Vibrational levels v = 0 to 6 of ⁷⁴Ge¹⁹F

The ²Π state of ⁷⁴Ge¹⁹F, not rotating and with electron spin ignored, is modelled in cm⁻¹ on the whole line by

H = −3.614 d²/dx² + V, V = 31720y² + 100y³ + 3400y⁴ + 2600y⁵ + 1900y⁶, y = 1 − e⁻ˣ < 1.

Here x = 1.8(r − 1.753) for a bond length r in Å, and the reduced mass 15.114 u gives the kinetic coefficient K = 3.614. V was fitted to CCSD(T)/def2-TZVPP energies from 1.57 to 2.11 Å (rms error 0.4 cm⁻¹ about its unrounded minimum) and made to keep a single well outside that range; the rounded numbers define H.

Enclose the eigenvalues E₀ < … < E₆. Could a single Morse curve have these 7 levels? All claims are about this model, not about experiment.

Bounds, including derived ones and any figure marked "at least", are rounded outwards (lower ones down, upper ones up). Unless stated otherwise, widths and differences come from the printed numbers.

A lower bound on E₆ from a trial function needs one on E₇ first. The Morse curve M = 32300(y + 0.0004)² − 26 lies under V, since V − M ≈ 25.99 − 25.84y − 580y² + 100y³ + 3400y⁴ + 2600y⁵ + 1900y⁶ is never negative for y ≤ 1 (Sturm's theorem). Its levels, 683.5952(v + ½) − 3.614(v + ½)² − 26, are lower bounds by the min–max principle: E₀ ≥ 314.8, E₁ ≥ 991.2, E₂ ≥ 1660.4, E₃ ≥ 2322.3, E₄ ≥ 2976.9, E₅ ≥ 3624.4, E₆ ≥ 4264.6 and E₇ ≥ 4897.6.

As trial functions take φ_v = exp(−(93.94 − v)x − 94.4e⁻ˣ) L_v^(187.88 − 2v)(188.8e⁻ˣ), with L a Laguerre polynomial. They are the eigenfunctions of a Morse curve close to 32206(y + 0.000424)², and their mean energies ε and variances σ² are rational. Kato's inequalities, ε − σ²/(β − ε) ≤ E_v ≤ ε + σ²/(ε − α) for E_(v−1) ≤ α < ε < β ≤ E_(v+1), pass each level's best bound so far to its neighbour. Going down, the first step is 4276.8673 − 107.30/(4897.6 − 4276.8673) for E₆. Going up from E₀ ≤ 337.982, the first step is 1009.1446 + 26.75/671.1626 for E₁.

v | ε | σ² | lower | upper
0 | 337.9818 | 11.58 | 337.964 | 337.982
1 | 1009.1446 | 26.75 | 1009.104 | 1009.185
2 | 1674.3535 | 41.52 | 1674.290 | 1674.416
3 | 2333.6711 | 46.71 | 2333.599 | 2333.742
4 | 2987.1578 | 45.51 | 2987.087 | 2987.228
5 | 3634.8714 | 54.99 | 3634.785 | 3634.957
6 | 4276.8673 | 107.30 | 4276.694 | 4277.035

Lehmann's method uses all functions at once: if (H − λ)(H − 4897.6) is negative on a j-dimensional space, at least j levels lie between λ and 4897.6, and as at most 7 lie below that, E_(7−j) > λ. Take exp(−(87.94 + k)x − 94.4e⁻ˣ) for k = 0, …, N − 1, which span φ₀ to φ₆ at N = 7. With Ritz values from above, the widths for some of the levels, in parts per million of the fundamental (671.2 cm⁻¹), are as follows. The first row is the table above, and the others are taken before rounding. Only the first row's time includes optimizing the exponents.

functions | E₀ | E₁ | E₃ | E₄ | E₅ | E₆ | time
one each | 27 | 120 | 210 | 210 | 260 | 510 | 700 ms
N = 7 | <0.001 | 0.014 | 1.3 | 19 | 48 | 220 | 9 ms
N = 11 | <0.001 | <0.001 | <0.001 | 0.0018 | 0.0078 | 19 | 10 ms
N = 15 | <0.001 | <0.001 | <0.001 | <0.001 | <0.001 | 0.0026 | 10 ms

For v = 3 and 4, ε is provably below E_v (by up to 0.0041), so the mean alone would have been a false upper bound. The best of these enclosures for ⁷⁴Ge¹⁹F, rounded outwards, are:

v | E_v | E_v − 2E_(v−1) + E_(v−2)
0 | [337.97010, 337.97011] | –
1 | [1009.12915, 1009.12916] | –
2 | [1674.34528, 1674.34529] | [−5.94294, −5.94290]
3 | [2333.67278, 2333.67279] | [−5.88865, −5.88861]
4 | [2987.16190, 2987.16191] | [−5.83840, −5.83836]
5 | [3634.85908, 3634.85909] | [−5.79196, −5.79192]
6 | [4276.80710, 4276.80712] | [−5.74918, −5.74913]

A Morse spectrum has equal second differences, so these levels are not one. Extrapolating it from the lowest three gives 15E₂ − 24E₁ + 10E₀ for v = 6. That lies in [4275.78036, 4275.78085], and is too low by at least 1.0 cm⁻¹.

Gaps and ratios use the printed bounds unless stated. Intermediate decimals and uncertified values are each rounded from full precision.